Chiral XY chain in the potential (1 − cos x) + 0.1(1 − cos 2x)

An infinite classical chain has planar spins at angles xᵢ, and H = Σ [W(xᵢ₊₁ − xᵢ) + V(xᵢ)], with W(d) = 1 − cos(d − a) and V(x) = (1 − cos x) + 0.1(1 − cos 2x). Bound the least energy per site, E₀, over all configurations and mean twists, for a = 35°, 65°, 80°, 105°, 130° and 175°.

Bounds are rounded outwards (lower ones down, upper ones up). Gaps come from the printed bounds.

Give the link from x to y the energy W(y − x) + (V(x) + V(y))/2 + u(y) − u(x). For any bounded u the last two terms telescope, so the cheapest link bounds E₀ from below. The symmetry (x, y) → (−y, −x) allows an odd u, so take u = Σ bₘ sin mx, with m = 1 to n. A linear program chooses the bₘ, and interval arithmetic on a refined grid, with a bound on the curvature between its points, proves each minimum. By periodicity only |y − x − a| ≤ π matters.

For a = 35°, the trial state, from a search of periodic ones, has every x = 0°. It gives E₀ ≤ 0.18085. With u = 0 a cheapest link runs from about −13° to 13°, and changes sin x by 0.45, which a chain cannot do on average. Percentages are relative to the upper bound.

n | bₘ | lower bound | gap
0 | – | 0.0480 | 73%
1 | 0.58 | 0.18083 | 0.011%

For a = 65°, the trial state has every x = 0°. It gives E₀ ≤ 0.57739, while states with mean steps of 51.4° and 60° lie 39% and 46% higher (such comparisons use unrounded energies, and omit rivals with periods over 7 sites, which can lie closer or slightly lower). With u = 0 a cheapest link runs from about −24° to 24°, and changes sin x by 0.81.

n | bₘ | lower bound | gap
0 | – | 0.163 | 72%
1 | 0.865 | 0.57629 | 0.19%

For a = 80°, the trial state has every x = 0°. It gives E₀ ≤ 0.82636, while states with mean steps of 51.4° and 60° lie 6.9% and 8.1% higher. With u = 0 a cheapest link runs from about −30° to 30°, and changes sin x by 1.0.

n | bₘ | lower bound | gap
0 | – | 0.244 | 70%
1 | 0.66 | 0.7401 | 10%
2 | 0.6838, 0.1217 | 0.82320 | 0.38%
3 | 0.696, 0.121, 0.015 | 0.82634 | 0.0024%

For a = 105°, the trial state has 15 relaxed values of x (not listed) and repeats 1440° further on, a mean step of 96°. It gives E₀ ≤ 0.98717, while states with mean steps of 90° and 102.9° lie 0.064% and 0.19% higher. With u = 0 a cheapest link runs from about −40° to 40°, and changes sin x by 1.3.

n | bₘ | lower bound | gap
0 | – | 0.410 | 58%
1 | 0.425 | 0.9004 | 8.8%
2 | 0.40, 0.05 | 0.9630 | 2.4%
3 | 0.387, 0.043, 0.020 | 0.97774 | 0.96%
5 | not listed | 0.98261 | 0.46%
8 | not listed | 0.98673 | 0.045%

For a = 130°, the trial state takes x = 41.8°, 180°, 318.2° and repeats 360° further on, a mean step of 120°. It gives E₀ ≤ 1.00587, while states with mean steps of 144° and 102.9° lie 4.7% and 7.5% higher. With u = 0 a cheapest link runs from about −51° to 51°, and changes sin x by 1.6.

n | bₘ | lower bound | gap
0 | – | 0.608 | 40%
1 | 0.257 | 0.9902 | 1.6%
2 | 0.242, 0.016 | 1.00089 | 0.50%
3 | 0.251, 0.016, −0.008 | 1.00248 | 0.34%
5 | not listed | 1.00576 | 0.011%

For a = 175°, the trial state takes x = 0°, 180° and repeats 360° further on, a mean step of 180°. It gives E₀ ≤ 1.00381, while states with mean steps of 154.3° and 144° lie 8.3% and 14% higher. With u = 0 a cheapest link runs from about −160° to 9°, and changes sin x by 0.50.

n | bₘ | lower bound | gap
0 | – | 0.99561 | 0.82%
1 | 0.02 | 1.00034 | 0.35%
2 | 0.011, −0.025 | 1.00309 | 0.072%

The lower bounds took 4 s.